Squares of differential operators for a quartic dispersion

(a) On the line, with p = −i d/dx, let H = p⁴ + px²p − 4p² + 2x². Enclose E₀, the infimum of ⟨H⟩.
(b) As in (a), with H = p⁴ + 2px²p − 4p² + 2x².
(c) As in (a), with H = p⁴ + 4px²p − 4p² + 2x².

Bounds are rounded outwards (lower ones down, upper ones up). Gaps and percentages come from the rounded numbers as printed.

(a) H is real, so take ψ real. Products are reduced by parts: ∫fψψ′ = −½∫f′ψ², ∫fψ′ψ″ = −½∫f′ψ′² and ∫fψψ″ = ∫(½f″ψ² − fψ′²).

The squares
  ‖ψ″ + (21/10)ψ‖² = ⟨p⁴ − (21/5)p² + 441/100⟩
  ‖xψ′‖² = ⟨px²p⟩
  (1/5)‖ψ′ + 3xψ‖² = ⟨(1/5)p² + (9/5)x² − 3/5⟩
  (1/5)‖xψ‖² = ⟨(1/5)x²⟩
add up to ⟨H + 381/100⟩, so E₀ ≥ −381/100 = −3.81.

Mixing xψ′ into the squares does better:
  ‖ψ″ + xψ′ + (7/4)ψ‖² = ⟨p⁴ + px²p − (9/2)p² + 21/16⟩
  (1/2)‖ψ′ + 2xψ‖² = ⟨(1/2)p² + 2x² − 1⟩
These add up to ⟨H + 5/16⟩, so E₀ ≥ −5/16 > −0.313.

The state e^(−3x²/4) has ⟨p⁴⟩ = 27/16, ⟨px²p⟩ = 3/4, ⟨p²⟩ = 3/4 and ⟨x²⟩ = 1/3, so E₀ ≤ 27/16 + 3/4 − 3 + 2/3 = 5/48 < 0.105.

The state (1 − x²/3)e^(−x²/2) has ⟨p⁴⟩ = 91/36, ⟨px²p⟩ = 35/36, ⟨p²⟩ = 55/54 and ⟨x²⟩ = 5/18, so E₀ ≤ 91/36 + 35/36 − 110/27 + 5/9 = −1/54 < −0.018.

So −0.313 ≤ E₀ ≤ −0.018, a gap of 8.5% of the height above the least value of H's Weyl symbol (3.47). Numerically (uncertified) E₀ ≈ −0.0337. On the same scale the lower bounds −3.810 and −0.313 miss it by 109% and 8.0%, and the upper bounds 0.105 and −0.018 by 4.0% and 0.45%.

(b) The squares
  ‖ψ″ + (21/10)ψ‖² = ⟨p⁴ − (21/5)p² + 441/100⟩
  2‖xψ′‖² = ⟨2px²p⟩
  (1/5)‖ψ′ + 3xψ‖² = ⟨(1/5)p² + (9/5)x² − 3/5⟩
  (1/5)‖xψ‖² = ⟨(1/5)x²⟩
add up to ⟨H + 381/100⟩, so E₀ ≥ −381/100 = −3.81.

Mixing xψ′ into the squares does better:
  ‖ψ″ + (7/5)xψ′ + (33/20)ψ‖² = ⟨p⁴ + (49/25)px²p − (47/10)p² + 33/80⟩
  (1/25)‖xψ′ − (1/4)ψ‖² = ⟨(1/25)px²p + 1/80⟩
  (7/10)‖ψ′ + (23/14)xψ‖² = ⟨(7/10)p² + (529/280)x² − 23/20⟩
  (31/280)‖xψ‖² = ⟨(31/280)x²⟩
These add up to ⟨H − 29/40⟩, so E₀ ≥ 29/40 = 0.725.

The state e^(−3x²/4) has ⟨p⁴⟩ = 27/16, ⟨px²p⟩ = 3/4, ⟨p²⟩ = 3/4 and ⟨x²⟩ = 1/3, so E₀ ≤ 27/16 + 3/2 − 3 + 2/3 = 41/48 < 0.855.

So 0.725 ≤ E₀ ≤ 0.855, a gap of 3.4% of the height above the least value of H's Weyl symbol (3.83). Numerically (uncertified) E₀ ≈ 0.8326. On the same scale the lower bounds −3.810 and 0.725 miss it by 121% and 2.8%, and the upper by 0.58%.

(c) The squares
  ‖ψ″ + (21/10)ψ‖² = ⟨p⁴ − (21/5)p² + 441/100⟩
  4‖xψ′‖² = ⟨4px²p⟩
  (1/5)‖ψ′ + 3xψ‖² = ⟨(1/5)p² + (9/5)x² − 3/5⟩
  (1/5)‖xψ‖² = ⟨(1/5)x²⟩
add up to ⟨H + 381/100⟩, so E₀ ≥ −381/100 = −3.81.

Mixing xψ′ into the squares does better:
  ‖ψ″ + 2xψ′ + (13/8)ψ‖² = ⟨p⁴ + 4px²p − (21/4)p² − 39/64⟩
  (5/4)‖ψ′ + (6/5)xψ‖² = ⟨(5/4)p² + (9/5)x² − 3/2⟩
  (1/5)‖xψ‖² = ⟨(1/5)x²⟩
These add up to ⟨H − 135/64⟩, so E₀ ≥ 135/64 > 2.109.

The state e^(−3x²/4) has ⟨p⁴⟩ = 27/16, ⟨px²p⟩ = 3/4, ⟨p²⟩ = 3/4 and ⟨x²⟩ = 1/3, so E₀ ≤ 27/16 + 3 − 3 + 2/3 = 113/48 < 2.355.

So 2.109 ≤ E₀ ≤ 2.355, a gap of 5.7% of the height above the least value of H's Weyl symbol (4.28). Numerically (uncertified) E₀ ≈ 2.2821. On the same scale the lower bounds −3.810 and 2.109 miss it by 142% and 4.0%, and the upper by 1.7%.